Three-index conditions on a few orbitals: thioacrolein (H₂CCHCHS), (8e, 7o)

The model geometry is planar Cs, with these bond lengths in Å: C1–C2 1.35; C2–C3 1.45; C3–S 1.63; C1–H1 1.09; C1–H2 1.09; C2–H3 1.09; C3–H4 1.10. Angles: C3–C2–C1 122°, S–C3–C2 125°, H3–C2–C1 121°, H1–C1–C2 122°, H2–C1–C2 121°, H4–C3–C2 115°. Dihedrals: S–C3–C2–C1 180°, C3–C2–C1–H1 180°. H is the Coulomb Hamiltonian of 8 electrons in the 7 natural orbitals of a ¹A′ CASSCF/cc-pVDZ solution, with 15 inner orbitals (14 a′, 1 a″) kept full. This finite model is defined by its integrals in double precision, and its lower bounds say nothing about the continuum.

Orbitals (Cs labels; main atomic weights):
1 (a′): nonbonding; S 3s 41%, S 3p 35%
2 (a′): σ(C1–H1); H1 1s 44%, C1 2p 40%
3 (a″): π(C–C, C–S); C2 2p 36%, C3 2p 28%, C1 2p 22%
4 (a″): π(C1–C2, C3–S); S 3p 45%, C1 2p 26%
5 (a″): π*(C1–C2, C3–S); S 3p 31%, C1 2p 30%, C3 2p 29%
6 (a″): π*(C–C, C–S); C2 2p 40%, C3 2p 27%, C1 2p 22%
7 (a′): σ*(C1–H1); H1 1s 54%, C1 2p 25%

The determinant Φ with occupations |2222000⟩ lies at −513.4261 hartree. E is H's lowest singlet eigenvalue, in millihartree (mEh) from there, and −E will be called the correlation energy. On which orbitals must T1 and T2′ be imposed to mend the DQG lower bound?

Energy bounds are rounded outwards (lower ones down, upper ones up). The gaps and percentages that follow come from the printed numbers.

⟨H⟩ is linear in the one- and two-electron density matrices (the moments), so its minimum under conditions that every state obeys is a lower bound, here certified in interval arithmetic. The minimizing moments are called the optimum. With annihilators a, occupations n = a†a and their total N, ⟨B†B⟩ ≥ 0 for any linear combination B of monomials aa (D), a†a† (Q) or a†a (G). For aaa (T1) or a†aa (T2), the three-electron terms cancel in ⟨B†B + BB†⟩ ≥ 0. T2′ is ⟨B†B + CC†⟩ ≥ 0, where C is of type a†aa and B adds single annihilators to it. The moments are spin-invariant, and obey the sum rules ⟨X(N − 8)⟩ = ⟨XS_z⟩ = 0 for X = 1 or a†a.

Full CI (254 ¹A′ functions) gives a state Ψ with the leading weights |2222000⟩ 0.892, |2220200⟩ 0.039, |2211110⟩ 0.034, |2022002⟩ 0.0074, |2202200⟩ 0.0073, |2202020⟩ 0.0071 and occupations 1.996, 1.981, 1.930, 1.872, 0.138, 0.064, 0.019. Ψ proves E ≤ −77.2287 and is numerically exact, so a lower bound's gap to that is its own slack. DQG gives E ≥ −81.70 in 0.2 s, a gap of 4.4713 mEh, or 5.8% of the correlation energy.

Restricted to k orbitals, T1 and T2′ are matrices with one row for each operator, or k(2k² − k + 1) spin-adapted rows. The DQG optimum, with (uncertified) occupations 1.996, 1.979, 1.928, 1.864, 0.142, 0.069, 0.021, violates them by over 10⁻⁵ on 13 of the 21 pairs, 34 of the 35 triples and 35 of the 35 quadruples of orbitals. An eigenvalue is the least value of a condition's mean square over B with coefficients of norm 1. Each line below adds the conditions on one of the most violated sets to DQG, or on all sets of a size at once, as separate matrices.
orbitals | rows | lowest eigenvalue | E ≥ | DQG gap closed
{3,6} | 14 | −0.0074 | −81.43 | 6.0%
{4,5} | 14 | −0.0053 | −81.64 | 1.3%
{3,4,6} | 48 | −0.0089 | −80.78 | 21%
{3,5,6} | 48 | −0.0086 | −80.70 | 22%
{3,6,7} | 48 | −0.0075 | −81.40 | 6.7%
{3,4,5,6} | 116 | −0.012 | −79.96 | 39%
{3,4,6,7} | 116 | −0.0090 | −80.70 | 22%
{2,3,4,6} | 116 | −0.0089 | −80.58 | 25%
{1,3,4,6} | 116 | −0.0089 | −80.77 | 21%
all pairs | 294 | – | −81.30 | 8.9%
all triples | 1680 | – | −80.19 | 34%
all quadruples | 4060 | – | −79.085 | 58%

Now grow the best of those quadruples, 3 [π(C–C, C–S)], 4 [π(C1–C2, C3–S)], 5 [π*(C1–C2, C3–S)] and 6 [π*(C–C, C–S)], by adding each time the orbital that exposes the lowest eigenvalue. The DQG optimum violates T1 on the set. Take B₁ = a₆↓a₅↑a₃↑ and B₂ = a₆↑a₅↑a₃↓ (braces are anticommutators).
rounded mean of | Ψ | DQG
{B₁†, B₁} = n₃↑n₅↑n₆↓ + (1−n₃↑)(1−n₅↑)(1−n₆↓) = 1 − n₃↑ − n₅↑ − n₆↓ + n₃↑n₅↑ + n₃↑n₆↓ + n₅↑n₆↓ | 0.0126 | 0.0043
{B₂†, B₂} = n₃↓n₅↑n₆↑ + (1−n₃↓)(1−n₅↑)(1−n₆↑) | 0.0020 | 0.0005
{B₁†, B₂} = [n₅↑ + (1−n₅↑)]a†₃↑a†₆↓a₆↑a₃↓ = a†₃↑a†₆↓a₆↑a₃↓ | 0.0042 | 0.0062
In the last column the cross term's size exceeds the Cauchy–Schwarz limit √(0.0043×0.0005) = 0.0015. For B = B₁ − B₂, ⟨B†B + BB†⟩ = 0.0043 + 0.0005 − 2×0.0062 = −0.0076, against 0.0062 in Ψ.
The DQG optimum violates T2′ on the set. Take B₁ = a†₃↓a₅↑a₃↑ and B₂ = a†₆↓a₆↑a₅↑.
rounded mean of | Ψ | DQG
{B₁†, B₁} = n₃↑(1−n₃↓)n₅↑ + (1−n₃↑)n₃↓(1−n₅↑) = n₃↓ − n₃↑n₃↓ + n₃↑n₅↑ − n₃↓n₅↑ | 0.012 | 0.003
{B₂†, B₂} = n₅↑n₆↑(1−n₆↓) + (1−n₅↑)(1−n₆↑)n₆↓ | 0.002 | 0.001
{B₁†, B₂} = −[n₅↑ + (1−n₅↑)]a†₃↑a†₆↓a₆↑a₃↓ = −a†₃↑a†₆↓a₆↑a₃↓ | −0.004 | −0.006
In the last column the cross term's size exceeds the Cauchy–Schwarz limit √(0.003×0.001) = 0.002. For B = B₁ + B₂, ⟨B†B + BB†⟩ = 0.003 + 0.001 − 2×0.006 = −0.008, against 0.006 in Ψ. With 116 rows on {3,4,5,6} (0.5 s), E ≥ −79.96: 39% of the DQG gap is closed.

Adding orbital 1, 2 or 7 would expose an eigenvalue of −0.00098, −0.0028 or −0.0026, so 2 [σ(C1–H1)] is next. The previous optimum violates T2′ on the enlarged set. For B = a†₂↓a₅↓a₂↑, {B†, B} = n₂↑(1−n₂↓)n₅↓ + (1−n₂↑)n₂↓(1−n₅↓) = n₂↓ − n₂↑n₂↓ + n₂↑n₅↓ − n₂↓n₅↓ has the mean 0.0010 in Ψ, but −0.0006 in that optimum. With 230 rows on {2,3,4,5,6} (0.5 s), E ≥ −79.44: 51% of the DQG gap is closed.

Adding orbital 1 or 7 would expose an eigenvalue of −0.0019 or −0.0056, so 7 [σ*(C1–H1)] is next. The previous optimum violates T1 on the enlarged set. Take B₁ = a₇↓a₇↑a₄↑ and B₂ = a₇↑a₅↓a₂↑.
rounded mean of | Ψ | optimum
{B₁†, B₁} = n₄↑n₇↑n₇↓ + (1−n₄↑)(1−n₇↑)(1−n₇↓) = 1 − n₄↑ − n₇↑ − n₇↓ + n₄↑n₇↑ + n₄↑n₇↓ + n₇↑n₇↓ | 0.0703 | 0.0695
{B₂†, B₂} = n₂↑n₅↓n₇↑ + (1−n₂↑)(1−n₅↓)(1−n₇↑) | 0.0007 | −0.0001
{B₁†, B₂} = −[n₇↑ + (1−n₇↑)]a†₄↑a†₇↓a₅↓a₂↑ = −a†₄↑a†₇↓a₅↓a₂↑ | 0.0040 | 0.0057
The last column's −0.0001 for B₂ is already impossible, and the cross term makes it worse. For B = B₁ − 8B₂, ⟨B†B + BB†⟩ = 0.0695 − 64×0.0001 − 16×0.0057 = −0.0281, against 0.0511 in Ψ.
The previous optimum violates T2′ on the enlarged set. Take B₁ = a†₂↓a₅↑a₂↑ and B₂ = a†₄↓a₇↑a₂↑.
rounded mean of | Ψ | optimum
{B₁†, B₁} = n₂↑(1−n₂↓)n₅↑ + (1−n₂↑)n₂↓(1−n₅↑) = n₂↓ − n₂↑n₂↓ + n₂↑n₅↑ − n₂↓n₅↑ | 0.0014 | 0.0006
{B₂†, B₂} = n₂↑(1−n₄↓)n₇↑ + (1−n₂↑)n₄↓(1−n₇↑) | 0.0004 | 0.0003
{B₁†, B₂} = −[n₂↑ + (1−n₂↑)]a†₄↓a†₅↑a₇↑a₂↓ = −a†₄↓a†₅↑a₇↑a₂↓ | 0.0003 | 0.0011
In the last column the cross term's size exceeds the Cauchy–Schwarz limit √(0.0006×0.0003) = 0.0004. For B = B₁ − B₂, ⟨B†B + BB†⟩ = 0.0006 + 0.0003 − 2×0.0011 = −0.0013, against 0.0012 in Ψ. With 402 rows on {2,3,4,5,6,7} (1.0 s), E ≥ −77.692: 90% of the DQG gap is closed.

Orbital 1 [nonbonding] comes last. The previous optimum violates T1 on the enlarged set. Take B₁ = a₇↑a₅↑a₁↑, B₂ = a₇↑a₆↑a₂↑ and B₃ = a₇↑a₅↑a₂↑.
rounded mean of | Ψ | optimum
{B₁†, B₁} = n₁↑n₅↑n₇↑ + (1−n₁↑)(1−n₅↑)(1−n₇↑) = 1 − n₁↑ − n₅↑ − n₇↑ + n₁↑n₅↑ + n₁↑n₇↑ + n₅↑n₇↑ | 0.00126 | 0.00109
{B₂†, B₂} = n₂↑n₆↑n₇↑ + (1−n₂↑)(1−n₆↑)(1−n₇↑) | 0.00033 | 0.00042
{B₃†, B₃} = n₂↑n₅↑n₇↑ + (1−n₂↑)(1−n₅↑)(1−n₇↑) | 0.00024 | 0.00025
{B₁†, B₂} = [n₇↑ + (1−n₇↑)]a†₁↑a†₅↑a₆↑a₂↑ = a†₁↑a†₅↑a₆↑a₂↑ | 0.00003 | 0.00013
{B₁†, B₃} = [n₅↑n₇↑ − (1−n₅↑)(1−n₇↑)]a†₁↑a₂↑ = −(1 − n₅↑ − n₇↑)a†₁↑a₂↑ | 0.00003 | 0.00053
{B₂†, B₃} = [n₂↑n₇↑ − (1−n₂↑)(1−n₇↑)]a†₆↑a₅↑ = −(1 − n₂↑ − n₇↑)a†₆↑a₅↑ | −0.00027 | −0.00032
For B = B₁ − B₂ − 2B₃, the last column gives ⟨B†B + BB†⟩ = 0.00109 + 0.00042 + 4×0.00025 − 2×0.00013 − 4×0.00053 − 4×0.00032 = −0.00115, against 0.00129 in Ψ.
The previous optimum violates T2′ on the enlarged set. Take B₁ = a†₁↓a₃↓a₂↑ and B₂ = a†₁↓a₃↓a₁↑.
rounded mean of | Ψ | optimum
{B₁†, B₁} = (1−n₁↓)n₂↑n₃↓ + n₁↓(1−n₂↑)(1−n₃↓) = n₁↓ − n₁↓n₂↑ − n₁↓n₃↓ + n₂↑n₃↓ | 0.00259 | 0.00233
{B₂†, B₂} = n₁↑(1−n₁↓)n₃↓ + (1−n₁↑)n₁↓(1−n₃↓) | 0.00001 | 0.00004
{B₁†, B₂} = [(1−n₁↓)n₃↓ − n₁↓(1−n₃↓)]a†₂↑a₁↑ = −(n₁↓ − n₃↓)a†₂↑a₁↑ | −0.00010 | −0.00064
In the last column the cross term's size exceeds the Cauchy–Schwarz limit √(0.00233×0.00004) = 0.00031. For B = B₁ + 3B₂, ⟨B†B + BB†⟩ = 0.00233 + 9×0.00004 − 6×0.00064 = −0.00115, against 0.00208 in Ψ. With 644 rows on {1,2,3,4,5,6,7} (2.3 s), E ≥ −77.2758: 99% of the DQG gap is closed, and 0.0471 mEh (0.061% of the correlation energy) is left.

Leaving one orbital out loses part of the full gain, from DQG to T1 and T2′ on all orbitals:
orbital | occupation in Ψ | E ≥ | share of the full gain lost
1 [nonbonding] | 1.996 | −77.692 | 9.4%
2 [σ(C1–H1)] | 1.981 | −79.37 | 47%
3 [π(C–C, C–S)] | 1.930 | −79.40 | 48%
4 [π(C1–C2, C3–S)] | 1.872 | −79.27 | 45%
5 [π*(C1–C2, C3–S)] | 0.138 | −79.29 | 46%
6 [π*(C–C, C–S)] | 0.064 | −79.29 | 46%
7 [σ*(C1–H1)] | 0.019 | −79.131 | 42%

So 5 of the 7 orbitals, with 36% of the rows, bring 51% of what all 7 gain.